Bounds on the magnetization of the Kondo–Heisenberg model on the stub chain at n = 1

Spin-½ electrons move on an infinite one-dimensional lattice with sites A, B and C in each cell. Each site i also has a localized spin ½, labelled i′. Each cell's bonds, with the far end's cell offset in brackets, are of two types:
  α (backbone): A–B, B–A(1)
  β (stubs): A–C
Coordination numbers are 3 for A, 2 for B, and 1 for C.

  H = Σ_bonds [−t T_ij + J′ S_i′·S_j′] + Σ_sites J_K S_i·S_i′,

with T_ij = Σ_σ (c†_iσ c_jσ + h.c.) and S_i the spin at i. Here t = 1, J′ = 2 and J_K = 2. There is n = 1 electron per site. Let m be twice the total Sᶻ per site, and e(m) the lowest energy per site at that m. How large can m be in a ground state, with and without a field term −b m?

Bounds are rounded outwards (lower ones down, upper ones up), the lines' intercepts down and trial values Φ up; a tiny safety margin can shift even round values. Percentages come from the printed numbers, and the percentage of saturation is rounded up.

Lower bounds come from Anderson's argument. In a symmetry-averaged state equivalent terms have equal means, so one cell of H − 2bSᶻ has the same mean as any cluster operator h with the same total coefficient for each type of term. That mean is at least the lowest level of h over all particle numbers. The coefficients are optimized on the sites A0 B0 C0, and then on A0 B0 C0 A1 C1, in 2 s a point. Sites are named by position, so B1 is site B of cell 1. Upper bounds are from matrix-product states of bond dimension up to 56. The gap between the two is given relative to the energy 0.879 that the lowest trial state gains over uncorrelated sites, filled at random so as to minimize just the on-site terms. These have energy −1.500.

At m = 1/3, with sites numbered from 1 as listed, the coefficients on three sites, at b = 0.823, round to
  h = −2 T_12 − T_13 + 2 S_1·S_1′ + 2 S_2·S_2′ + 2 S_3·S_3′ + 4 S_1′·S_2′ + 2 S_1′·S_3′ − 1.646 Sᶻ_1 − 1.646 Sᶻ_1′ − 1.646 Sᶻ_2 − 1.646 Sᶻ_2′ − 1.646 Sᶻ_3 − 1.646 Sᶻ_3′.
With 0, 1, 2, … electrons the lowest levels are about −4.06, −7.16, −8.79, −9.222, −8.79, −7.16, −4.06. The proved minimum gives e ≥ [−9.2222 + 0.823]/3 ≥ −2.800.

At m = 5/3, the coefficients on three sites, at b = 3.154, round to
  h = −2 T_12 − T_13 + 2 S_1·S_1′ + 2 S_2·S_2′ + 2 S_3·S_3′ + 4 S_1′·S_2′ + 2 S_1′·S_3′ − 6.308 Sᶻ_1 − 6.308 Sᶻ_1′ − 6.308 Sᶻ_2 − 6.308 Sᶻ_2′ − 6.308 Sᶻ_3 − 6.308 Sᶻ_3′.
The levels are about −7.96, −12.85, −15.51, −15.924, −15.51, −12.85, −7.96. The proved minimum gives e ≥ [−15.9241 + 3.154 × 5]/3 ≥ −0.052.

The table's other lower bounds, including all those on 5 sites, come from separate certificates that are not shown. Unless stated otherwise, what follows uses the better lower bound in each row. Full polarization is m = 2. Each certificate holds at every m, as a line of slope b below e(m).
m | lower bound, 3 sites | lower bound, 5 sites | upper bound | gap | the better bound's line
0 | −3.075 | −2.632 | −2.379 | 29% | −2.632
1/3 | −2.800 | −2.446 | −2.207 | 27% | −2.643 + 0.59m
2/3 | −2.526 | −2.112 | −1.927 | 21% | −2.874 + 1.143m
1 | −1.814 | −1.613 | −1.465 | 17% | −3.336 + 1.723m
4/3 | −1.103 | −0.921 | −0.839 | 9.3% | −4.251 + 2.497m
5/3 | −0.052 | −0.037 | 0.010 | 5.3% | −5.217 + 3.108m
The fully polarized state is a single product state, with e(2) = 1 exactly.

Without a field, no line may lie above a trial energy at the ground state's m. Here the state with m = 0 reaches −2.379, so m ≤ (−2.379 + 2.874)/1.143 ≤ 0.44. That is 22% of saturation at most. By convexity and spin reversal e(0) is the minimum, so full polarization costs at least 1.000 + 2.379 = 3.379 and at most 1.000 + 2.632 = 3.632 per site. To beat the state with m = 5/3, saturation needs b ≥ (1.000 − 0.010)/(1/3) ≥ 2.970.

In a field, m minimizes e − bm. A line a + sm and a trial value Φ of e − bm then require a + (s − b)m ≤ Φ.
  At b = 0.6 the state with m = 1/3 reaches −2.407, so m ≤ (−2.407 + 3.336)/(1.723 − 0.6) ≤ 0.83.
  At b = 1.2 the state with m = 2/3 reaches −2.727, so m ≥ (−2.727 + 2.643)/(0.59 − 1.2) ≥ 0.13 and m ≤ (−2.727 + 3.336)/(1.723 − 1.2) ≤ 1.17.
  At b = 1.9 the state with m = 4/3 reaches −3.372, so m ≥ (−3.372 + 2.874)/(1.143 − 1.9) ≥ 0.65 and m ≤ (−3.372 + 4.251)/(2.497 − 1.9) ≤ 1.48.
  At b = 2.5 the state with m = 4/3 reaches −4.172, so m ≥ (−4.172 + 3.336)/(1.723 − 2.5) ≥ 1.07 and m ≤ (−4.172 + 5.217)/(3.108 − 2.5) ≤ 1.72.

Convexity also brackets the field that holds a given m between chords (lower limits under 0.01 are left out):
  m = 1/3: b ≤ (−1.465 + 2.446)/(2/3) ≤ 1.48
  m = 2/3: b ≥ (−2.112 + 2.379)/(2/3) ≥ 0.40 and b ≤ (−0.839 + 2.112)/(2/3) ≤ 1.91
  m = 1: b ≥ (−1.613 + 1.927)/(1/3) ≥ 0.94 and b ≤ (−0.839 + 1.613)/(1/3) ≤ 2.33
  m = 4/3: b ≥ (−0.921 + 1.465)/(1/3) ≥ 1.63 and b ≤ (0.010 + 0.921)/(1/3) ≤ 2.80
  m = 5/3: b ≥ (−0.037 + 0.839)/(1/3) ≥ 2.40 and b ≤ (1.000 + 0.037)/(1/3) ≤ 3.12